A one-dimensional cluster A₃BC with contact forces

The real line holds three bosons A of mass 2, one particle B of mass 1 and one particle C of mass 1. H = Σpᵢ²/2mᵢ + Σgᵢⱼδ(xᵢ − xⱼ) over ten pairs (ħ = 1), where g(AA) = −4, g(AB) = −4, g(AC) = −1 and g(BC) = −1. Is A₃BC stable, and where is the bottom E of its spectrum?

Decimal bounds, including those on the margin of stability, are rounded outwards (lower ones down, upper ones up). Percentages come from the printed bounds.

A pair of reduced mass μ has the cusp exp(−κ|x|), with κ = −μg: κ(AA) = 4 × 1 = 4, κ(AB) = 4 × 2/3 = 8/3, κ(AC) = 1 × 2/3 = 2/3 and κ(BC) = 1 × 1/2 = 1/2. So A₂ is bound at −½ × 4 × 4 = −8, AB is bound at −½ × 8/3 × 4 = −16/3, AC is bound at −½ × 2/3 × 1 = −1/3 and BC is bound at −½ × 1/2 × 1 = −1/4.

Hall–Post: the internal kinetic energy is the sum of the pairs' relative ones with weights (mᵢ + mⱼ)/8, and each weight divides that pair's energy. That gives E ≥ −3 × 8/(1/2) − 3 × (16/3)/(3/8) − 3 × (1/3)/(3/8) − (1/4)/(1/4) = −283/3 ≥ −94.3334.

Barta: E is at least the least Hψ/ψ of any positive ψ. The product ψ of the ten cusps cancels every δ, and decays in each gap at the rate a = Σκ of the pairs spanning it. With vᵢ = −∂ᵢ ln ψ/mᵢ, the ten orderings up to reflection have
ordering | a | v | Hψ/ψ = −Σ½mv² | probability
AAABC | 34/3, 44/3, 10, 5/2 | −17/3, −5/3, 7/3, 15/2, 5/2 | −859/12 | 0.2028
AAACB | 34/3, 44/3, 10, 17/2 | −17/3, −5/3, 7/3, 3/2, 17/2 | −931/12 | 0.0597
AABAC | 34/3, 44/3, 25/2, 5/2 | −17/3, −5/3, 13/6, 5, 5/2 | −2353/36 | 0.1623
AABCA | 34/3, 44/3, 25/2, 34/3 | −17/3, −5/3, 13/6, 7/6, 17/3 | −2521/36 | 0.0358
AACAB | 34/3, 44/3, 29/2, 17/2 | −17/3, −5/3, 1/6, 3, 17/2 | −2881/36 | 0.0411
AACBA | 34/3, 44/3, 29/2, 34/3 | −17/3, −5/3, 1/6, 19/6, 17/3 | −2593/36 | 0.0309
ABAAC | 34/3, 29/2, 25/2, 5/2 | −17/3, −19/6, 1, 5, 5/2 | −265/4 | 0.1641
ABACA | 34/3, 29/2, 25/2, 34/3 | −17/3, −19/6, 1, 7/6, 17/3 | −851/12 | 0.0362
ACAAB | 34/3, 25/2, 29/2, 17/2 | −17/3, −7/6, −1, 3, 17/2 | −947/12 | 0.0483
BAAAC | 17/2, 29/2, 25/2, 5/2 | −17/2, −3, 1, 5, 5/2 | −297/4 | 0.2188
The least value, in AACAB, proves E ≥ −2881/36 ≥ −80.0278. The probabilities go as 1/Πa, and averaging with their unrounded values gives E ≤ −487237/6836 ≤ −71.2751.

The v need not be a gradient. Squaring ∂ᵢ + mᵢvᵢ proves E ≥ −max Σ½mv² whenever the separation speeds of two neighbours, before and after their exchange, add up to at least −2g: 8 for AA, 8 for AB, 2 for AC and 2 for BC. The optimum rounds to this, with v reversed and negated in mirror images.
ordering | v | Σ½mv²
AAABC | −5.71, −1.71, 2.29, 7.21, 3.08 | 71.50755
AAACB | −5.58, −1.58, 2.42, 1.69, 7.82 | 71.49345
AABAC | −5.87, −1.87, 2.09, 5.17, 3.06 | 71.54855
AABCA | −5.76, −1.76, 2.26, 1.51, 5.62 | 71.55345
AACAB | −5.47, −1.47, 0.18, 2.91, 7.88 | 71.6133
AACBA | −5.6, −1.6, 0.02, 2.77, 5.8 | 71.39665
ABAAC | −6.01, −3.02, 1.02, 5.02, 2.99 | 71.39115
ABACA | −5.9, −2.89, 1.09, 1.47, 5.5 | 71.5046
ACAAB | −5.34, −1.34, −0.99, 3.01, 8 | 71.4536
BAAAC | −8.13, −3.12, 0.88, 4.88, 2.88 | 71.51885
In BAAAC, for instance, BA has 5.01 + 2.99 = 8 with ABAAC, AA has 2 × 4 = 8 and AC has −2 + 4 = 2 with BAACA. Hence E ≥ −71.6133.

For an upper bound, let the rate in a gap depend freely on the two groups that it separates: a = 11.5 for A–A₂BC, 8.2 for B–A₃C, 2.9 for C–A₃B, 14.8 for A₂–ABC, 14.5 for AB–A₂C, 12.8 for AC–A₂B and 10.1 for BC–A₃.
ordering | probability, rounded to sum to 1 | v | Σ½mv² | contacts Σga
AAABC | 0.1928 | −5.75, −1.65, 2.35, 7.2, 2.9 | 71.43 | −46 − 59.2 − 40.4 − 2.9 = −148.5
AAACB | 0.0682 | −5.75, −1.65, 2.35, 1.9, 8.2 | 76.73 | −46 − 59.2 − 10.1 − 8.2 = −123.5
AABAC | 0.1521 | −5.75, −1.65, 2, 4.95, 2.9 | 66.49 | −46 − 59.2 − 51.2 − 2.9 = −159.3
AABCA | 0.0384 | −5.75, −1.65, 2, 1.3, 5.75 | 71.69 | −46 − 59.2 − 12.8 − 11.5 = −129.5
AACAB | 0.0475 | −5.75, −1.65, 0.3, 3.15, 8.2 | 79.37 | −46 − 14.8 − 14.5 − 32.8 = −108.1
AACBA | 0.0339 | −5.75, −1.65, 0.3, 3, 5.75 | 73.39 | −46 − 14.8 − 14.5 − 46 = −121.3
ABAAC | 0.1553 | −5.75, −3, 0.85, 4.95, 2.9 | 66.99 | −46 − 58 − 51.2 − 2.9 = −158.1
ABACA | 0.0391 | −5.75, −3, 0.85, 1.3, 5.75 | 72.19 | −46 − 58 − 12.8 − 11.5 = −128.3
ACAAB | 0.0549 | −5.75, −1.3, −0.85, 3.15, 8.2 | 78.17 | −11.5 − 12.8 − 58 − 32.8 = −115.1
BAAAC | 0.2178 | −8.2, −3.15, 0.85, 4.95, 2.9 | 72.97 | −32.8 − 58 − 51.2 − 2.9 = −144.9
The unrounded entries give E ≤ −71.4092, and sums of 3, 8 and 24 such functions, with identical particles told apart and then symmetrized, give −71.4254, −71.4356 and −71.4395 (1.6 s).

Against E ≤ −71.4395, relative gaps are 32% for Hall–Post, 12% for Barta and 0.081% for the unrounded v, whose bound is −71.4977 (20 ms). Uncertified, the optimum's multipliers (and the trial state) give probability 0.220 (0.218) to BAAAC, 0.188 (0.191) to AAABC and 0.148 (0.153) to ABAAC, the trial state's three likeliest orderings, while ⟨δ⟩ is 6.21 (6.23) for AA, 4.95 (4.93) for AB, 2.29 (2.29) for AC and 2.16 (2.12) for BC.

The same bound on the fragments gives thresholds of at least −66.3648 for C + A₃B, at least −35.0546 for B + A₃C, −129/4 for BC + A₃, at least −27.6129 for A + A₂BC, at least −25.1255 for AC + A₂B, at least −14.6843 for AB + A₂C and at least −14.5278 for A₂ + ABC. So A₃BC is stable, by at least 5.0747, or about 7.1% of |E|.